Frustrating spins 1/2 on an 11-site fragment of the face-centred cubic lattice

All 11 sites have spin s = 1/2. H = Σ J Sᵢ·Sⱼ over 22 bonds:
J = 3 on 1–6, 2–6
J = 2 on 3–10, 4–6, 4–10, 5–6, 5–10, 6–7, 6–8, 7–11, 8–11, 9–11
J = x on 1–4, 1–7, 2–5, 2–8, 3–4, 3–5, 6–10, 6–11, 7–9, 8–9
As x rises from 0, bound the first point x* at which the ground state's total spin changes.

Bounds are rounded outwards (lower ones down, upper ones up), and the intercepts and slopes of the states' lines are rounded up. Percentages come from the printed bounds.

Write H = A + xB. For x ≤ 0, Lieb–Mattis applies to the sublattices {1…5,7,8,9} and {6,10,11}, of spins 8×1/2 = 4 and 3×1/2 = 3/2, so S = 5/2. Let E be the lowest energy with S = 5/2, and F that of the other 5 sectors. Certified diagonalization (<0.1 s) gives, at x = 0:
S | multiplets | energy ≥ | slope ⟨B⟩ ≤
1/2 | 132 | −8.340 | 1.150
3/2 | 165 | −8.998 | 1.658
5/2 | 110 | −9.527 | 2.183
7/2 | 44 | −5.766 | 2.078
9/2 | 10 | −1.832 | 1.736
11/2 | 1 | 6.499 | 2.501

Split B into solvable pieces, with S(…) summing spins:
  S₄·S(1,3) ≥ −(1/2)×(1 + 1) = −1; likewise S₅·S(2,3), S₇·S(1,9) and S₈·S(2,9)
  S₆·S(10,11) ≥ −(1/2)×(1 + 1) = −1
So B ≥ −4×1 − 1 = −5. By Weyl, F ≥ −8.998 − 5x while E's state at x = 0 gives E ≤ −9.526 + 2.183x, so x* ≥ 0.528/7.183 ≥ 0.0735.

E and F are concave, so they lie above their chords and below their states' lines ⟨A⟩ + x⟨B⟩. The spin holds while one of E's lines is under F's chords, and has changed once one of F's lines is under E's chords. A coarse scan first finds the spin changed at x = 1, so start there.
x = 1: E ≥ −7.443 with line −9.395 + 1.954x, and F ≥ −8.32 (S = 1/2) with line −6.572 − 1.746x.
  −9.526 + 2.183x minus F's chord is −0.528 at 0 and 0.977 at 1, so x* ≥ 1×0.528/1.505 ≥ 0.35.
  −6.572 − 1.746x minus E's chord is 2.955 at 0 and −0.875 at 1, so x* ≤ 1×2.955/3.83 ≤ 0.78.
x = 0.5: E ≥ −8.457 with line −9.502 + 2.093x, and F ≥ −8.234 (S = 3/2) with line −8.895 + 1.325x.
  [0, 0.5] is safe: at worst, at 0.5, −8.455 < −8.234.
  −9.502 + 2.093x minus F's chord is −0.2215 at 0.5 and 0.911 at 1, so x* ≥ 0.5 + 0.5×0.2215/1.1325 ≥ 0.59.
  −6.572 − 1.746x minus E's chord is 1.012 at 0.5 and −0.875 at 1, so x* ≤ 0.5 + 0.5×1.012/1.887 ≤ 0.77.
x = 0.7: E ≥ −8.043 with line −9.473 + 2.045x, and F ≥ −8.003 (S = 3/2) with line −8.448 + 0.637x.
  [0.5, 0.7] is safe: at worst, at 0.7, −8.041 < −8.003.
  −9.473 + 2.045x minus F's chord is −0.0385 at 0.7 and 0.892 at 1, so x* ≥ 0.7 + 0.3×0.0385/0.9305 ≥ 0.712.
  −8.448 + 0.637x minus E's chord is 0.0409 at 0.7 and −0.368 at 1, so x* ≤ 0.7 + 0.3×0.0409/0.4089 ≤ 0.731.
x = 0.74: E ≥ −7.961 with line −9.4657 + 2.0336x, and F ≥ −7.9946 (S = 1/2) with line −7.4714 − 0.7067x.
  −9.4657 + 2.0336x minus F's chord is −0.03918 at 0.7 and 0.033764 at 0.74, so x* ≥ 0.7 + 0.04×0.03918/0.072944 ≥ 0.7214.
  −7.4714 − 0.7067x minus E's chord is 0.07691 at 0.7 and −0.033358 at 0.74, so x* ≤ 0.7 + 0.04×0.07691/0.110268 ≤ 0.7279.
x = 0.725: E ≥ −7.9915 with line −9.4687 + 2.0377x, and F ≥ −7.9873 (S = 3/2) with line −8.4216 + 0.5993x.
  [0.7, 0.725] is safe: at worst, at 0.725, −7.991 < −7.988.
  −9.4687 + 2.0377x minus F's chord is −0.0040675 at 0.725 and 0.033798 at 0.74, so x* ≥ 0.725 + 0.015×0.0040675/0.0378655 ≥ 0.7266.

So 0.7266 ≤ x* ≤ 0.7279. The width is 0.18% of the lower end, and Weyl's bound reached 10% of that end. To first order in x, S = 3/2 would cross at (−8.998 + 9.527)/(2.183 − 1.658) ≈ 1.01. Classical spins start to cant near 0.609. Further diagonalization finds a ground state with S = 1/2 at x = 0.73, 1, 2, 3, 4, 6, 10 and 20.